Density-matrix conditions for maleic anhydride in the Hubbard model

The molecule is C₄H₂O₃, with the SMILES O=C1C=CC(=O)O1. Its seven heavy atoms, numbered in that order, have one π orbital each, and the seven bonds are 1–2–3–4–5–6, 2–7 and 5–7. The Hamiltonian is H = −t Σ hᵢⱼ + Σ εᵢnᵢ + U Σ nᵢ↑nᵢ↓, where hᵢⱼ = Σσ (c†ᵢσ cⱼσ + h.c.) hops along a bond. Here t = 1 and U = 3, so energies are in units of t. The site energy εᵢ is −1 on oxygens 1 and 6, −3.5 on oxygen 7, and 0 elsewhere.

We bound E₀, the lowest energy of this finite lattice model with eight π electrons and any spin, by minimizing ⟨H⟩ under conditions that every two-electron density matrix obeys. The dual solutions are verified in interval arithmetic.

Bounds are rounded outwards (lower ones down, upper ones up). Gaps, gains and their percentages come from the printed numbers.

The Hückel levels are −4.082, −1.732, −1.708, −1, 0, 1.291 and 1.732, so eight free electrons close a shell below a gap of 1.000. The best determinant found, which breaks spin symmetry with |n↑ − n↓| up to 0.69, gives E₀ ≤ −9.8115 and a Lanczos vector of spin 0 over 1225 determinants gives E₀ ≤ −10.4877, a correlation energy of 0.6762.

Averaged over spin rotations and the symmetry (1↔6, 2↔5, 3↔4), the one- and two-electron density matrices have 353 distinct entries, which fix ⟨H⟩ and are tied by ⟨Σnᵢ⟩ = 8 and ⟨c†c(Σnᵢ − 8)⟩ = 0. Condition D asks for ⟨A†A⟩ ≥ 0 for every combination A of products cc, which gives blocks of 28 singlet and 21 triplet pairs. Alone, it lets all 28 electron pairs take the ground state of two electrons with the one-body terms divided by 7. That energy is at least −0.8844 for a singlet and −0.8307 for a triplet, so E₀ ≥ 28×(−0.8844) = −24.7632. This puts 6.08 electrons in one orbital.

Q does the same for c†c†, and G for c†c less a constant, with 49 charge and 49 spin operators. T1 and T2 ask for ⟨A†A + AA†⟩ ≥ 0 with A made of ccc or of c†cc, in which three-electron terms cancel; T2 has 343 spin-½ and 147 spin-3/2 operators. Symmetry splits the blocks further.

conditions | largest block | seconds | E₀ ≥ | gap/correlation energy
DQ | 16 | 0.3 | −11.360 | 129%
DG | 25 | 0.7 | −10.710 | 33%
DQG | 25 | 0.8 | −10.5926 | 16%
DQG + T1 | 56 | 1.7 | −10.5170 | 4.3%
DQG + T2 terms within a bond | 25 | 0.7 | −10.5926 | 16%
DQG + T2 terms on any two atoms | 67 | 1.3 | −10.5420 | 8.0%
DQG + T1 + T2 | 172 | 12 | −10.4994 | 1.7%

The optima found violate the missing conditions by these lowest eigenvalues, for A with a unit vector of coefficients over distinct products of spin orbitals.

optimum | Q (singlet, triplet) | G (charge, spin) | T1 (spin ½, 3/2) | T2 (spin ½, 3/2)
D | −2.9, −2.9 | −9.5, −18 | −3.0, −3.0 | −18, −18
DQ | imposed | −0.31, −0.31 | −0.11, −0.059 | −0.39, −0.31
DG | −0.082, −0.015 | imposed | −0.081, −0.029 | −0.10, −0.046
DQG | imposed | imposed | −0.021, −0.017 | −0.029, −0.025
DQG + T1 | imposed | imposed | imposed | −0.0038, −0.0043

A most violated T2 operator at the DQG optimum has 0.5%, 32.6% and 66.9% of its weight on one, two and three atoms. Of the 0.0932 that T1 and T2 gain together, T1 alone brings 81% and T2 within bonds 0%. Taking one block out of DQG lowers its unrounded bound by 0.131 for G's spin block, 0.102 for Q's singlets, 0.054 for G's charge block, 0.024 for D's singlets and 0.001 for Q's triplets, and by under 0.001 for D's triplets. Some of the uncertified optimal moments compare with the symmetry-averaged trial state's as follows.

moment | DQ | DQG | all five | trial state
⟨n₁⟩ | 1.140 | 1.167 | 1.176 | 1.177
⟨n₂⟩ | 0.952 | 0.930 | 0.920 | 0.919
⟨n₃⟩ | 0.991 | 0.992 | 0.991 | 0.990
⟨n₇⟩ | 1.833 | 1.823 | 1.827 | 1.830
⟨n₁↑n₁↓⟩ | 0.171 | 0.208 | 0.222 | 0.224
⟨n₂↑n₂↓⟩ | 0.069 | 0.117 | 0.120 | 0.120
⟨n₃↑n₃↓⟩ | 0.082 | 0.121 | 0.129 | 0.129
⟨n₇↑n₇↓⟩ | 0.833 | 0.824 | 0.830 | 0.834
⟨h₁₂⟩ | 1.480 | 1.352 | 1.401 | 1.415
⟨h₂₃⟩ | 0.731 | 0.867 | 0.813 | 0.800
⟨h₂₇⟩ | 0.594 | 0.632 | 0.629 | 0.624
⟨h₃₄⟩ | 1.487 | 1.326 | 1.379 | 1.389
⟨S₁·S₂⟩ | −0.731 | −0.390 | −0.396 | −0.401
⟨S₂·S₃⟩ | −0.204 | −0.173 | −0.139 | −0.133
⟨S₂·S₇⟩ | −0.062 | −0.043 | −0.043 | −0.042
⟨S₃·S₄⟩ | −0.731 | −0.394 | −0.416 | −0.420
natural occupation 3 | 1.883 | 1.880 | 1.884 | 1.885
natural occupation 4 | 1.878 | 1.704 | 1.740 | 1.750
natural occupation 5 | 0.129 | 0.323 | 0.287 | 0.276
natural occupation 6 | 0.117 | 0.109 | 0.106 | 0.106

As the electron number N varies, the first three rungs give these lower bounds.

N | best determinant | trial spin | E₀ ≤ | DQ | DG | DQG | last gap/correlation energy
6 | −10.739 | 0 | −11.199 | −11.835 | −11.449 | −11.342 | 31%
7 | −10.548 | 1/2 | −11.155 | −12.006 | −11.461 | −11.348 | 32%
8 | −9.8115 | 0 | −10.4877 | −11.360 | −10.710 | −10.5926 | 16%
9 | −7.928 | 1/2 | −8.520 | −9.248 | −9.064 | −8.671 | 26%
10 | −5.757 | 0 | −6.295 | −6.714 | −6.713 | −6.328 | 6.1%